Temple and Lehmann bounds for an algebraic well in the s wave

In the continuum in three dimensions, H = −∇² + V(r) (ħ = 1, mass ½), with V(r) = −50/(1 + r⁴). Bound the lowest level E with ℓ = 0, using N-term polynomials in r times r e^(−3r) or in r² times r e^(−2.5r²) as reduced radial functions. Errors are relative to the binding energy.

Bounds are rounded outwards (lower ones down, upper ones up), and Temple's parameter ρ is rounded down. Errors and the gap come from the printed numbers.

Temple's bound, E ≥ ⟨H⟩ − σ²/(ρ − ⟨H⟩) with σ² = ⟨H²⟩ − ⟨H⟩², follows from (H − E)(H − ρ) ≥ 0. It needs a ρ above ⟨H⟩ and no higher than the rest of this sector's spectrum. Interval arithmetic shows V ≥ −0.11 − 61.80245196 sech²(0.97r). That Pöschl–Teller potential, a constant plus α²s(s − 1)/sinh²(αr) − α²b(b + 1) sech²(αr) with α = 0.97, s = 1 and b = 7.62, adds −α²(b − s − 2n)² to that constant for n nodes. It therefore has its second level at −0.11 − (0.97·4.62)² ≈ −20.19, so take ρ = −21. For reference, node counting gives −37.3590091 < E < −37.3590090. The tables give the N-term Ritz upper bound, that state's variance and Temple bound, and Lehmann's lower bound. Brackets give errors from the middle of the node count's interval.

For u = r e^(−3r), Hu/u = 6/r − 9 − 50/(1 + r⁴). ⟨1/r⟩ = 3 and ⟨1/(1 + r⁴)⟩ ≈ 0.878986, so ⟨H⟩ ≈ −34.9493. The square is 36/r² − 108/r + 81 − 600/(r(1 + r⁴)) + 900/(1 + r⁴) + 2500/(1 + r⁴)², so ⟨H²⟩ ≈ 648.0 − 324.0 + 81.0 − 1708.8 + 791.1 + 2013.2 ≈ 1500.5 and σ² ≈ 279.0. Temple subtracts 279.0/13.95 ≈ 20.00.
With u normalized and ru added, the matrices of 1, H and H² are S ≈ [[1, 0.5], [0.5, 0.333333]], H ≈ [[−34.9493, −18.0177], [−18.0177, −10.095]] and G ≈ [[1500.46, 609.657], [609.657, 365.234]]. From the unrounded entries, Ritz's equation is λ² + 44.7241λ + 338.084 ≈ 0. Lehmann's bound, the best Temple bound in the span, is the root below ρ of det(G − ρH − λ(H − ρS)), here λ² − 77.3757λ − 4794.00 ≈ 0.
N | Ritz | its σ² | its Temple bound | Lehmann
1 | −34.9 (6.6%) | 279 | −55.0 (47%) | −55.0 (47%)
2 | −35.0 (6.3%) | 198 | −49.2 (32%) | −40.7 (8.9%)
3 | −36.88 (1.3%) | 22.8 | −38.32 (2.6%) | −38.18 (2.2%)
4 | −37.17 (0.51%) | 59.3 | −40.9 (9.5%) | −38.17 (2.2%)
6 | −37.294 (0.17%) | 5.18 | −37.62 (0.70%) | −37.51 (0.40%)
8 | −37.344 (0.040%) | 9.82 | −37.95 (1.6%) | −37.458 (0.26%)
At N = 8 (1.6 s), the Ritz state's innermost 1% of probability carries 84% of σ², and its outermost 1% carries 1%.

For u = r e^(−2.5r²), Hu/u = 15 − 25r² − 50/(1 + r⁴). ⟨r²⟩ = 0.3 and ⟨1/(1 + r⁴)⟩ ≈ 0.8968458549, so ⟨H⟩ ≈ −37.3422927. The square is 225 − 750r² + 625r⁴ − 1500/(1 + r⁴) + 2500r²/(1 + r⁴) + 2500/(1 + r⁴)², so ⟨H²⟩ ≈ 225.0000000 − 225.0000000 + 93.7500000 − 1345.2687824 + 596.1182218 + 2050.8242138 ≈ 1395.423653 and σ² ≈ 0.97683. Temple subtracts 0.97683/16.342 ≈ 0.05977.
Adding r²u gives S ≈ [[1, 0.3], [0.3, 0.15]], H ≈ [[−37.3423, −11.1724], [−11.1724, −4.33271]] and G ≈ [[1395.42, 417.13], [417.13, 141.264]]. From the unrounded entries, Ritz's equation is λ² + 53.84388λ + 616.1916 ≈ 0. Lehmann's is λ² + 53.03110λ + 584.5753 ≈ 0.
N | Ritz | its σ² | its Temple bound | Lehmann
1 | −37.34229 (0.045%) | 0.9768 | −37.403 (0.12%) | −37.403 (0.12%)
2 | −37.343 (0.043%) | 0.955 | −37.402 (0.12%) | −37.402 (0.12%)
3 | −37.346 (0.035%) | 0.790 | −37.395 (0.096%) | −37.395 (0.096%)
4 | −37.3571 (0.0051%) | 0.151 | −37.3664 (0.020%) | −37.3660 (0.019%)
6 | −37.358992 (0.000046%) | 0.00240 | −37.35914 (0.00035%) | −37.35914 (0.00035%)
8 | −37.3589987 (0.000028%) | 0.00171 | −37.359104 (0.00025%) | −37.359100 (0.00024%)
At N = 8 (1.7 s), the Ritz state's innermost 1% of probability carries 9% of σ², and its outermost 1% carries 22%. The node count's ρ = −16.7 would take Lehmann's bound to −37.359078 (0.00018%).

With ρ = −21, the tables give at best −37.359100 ≤ E ≤ −37.3589987, a gap of 0.00027%.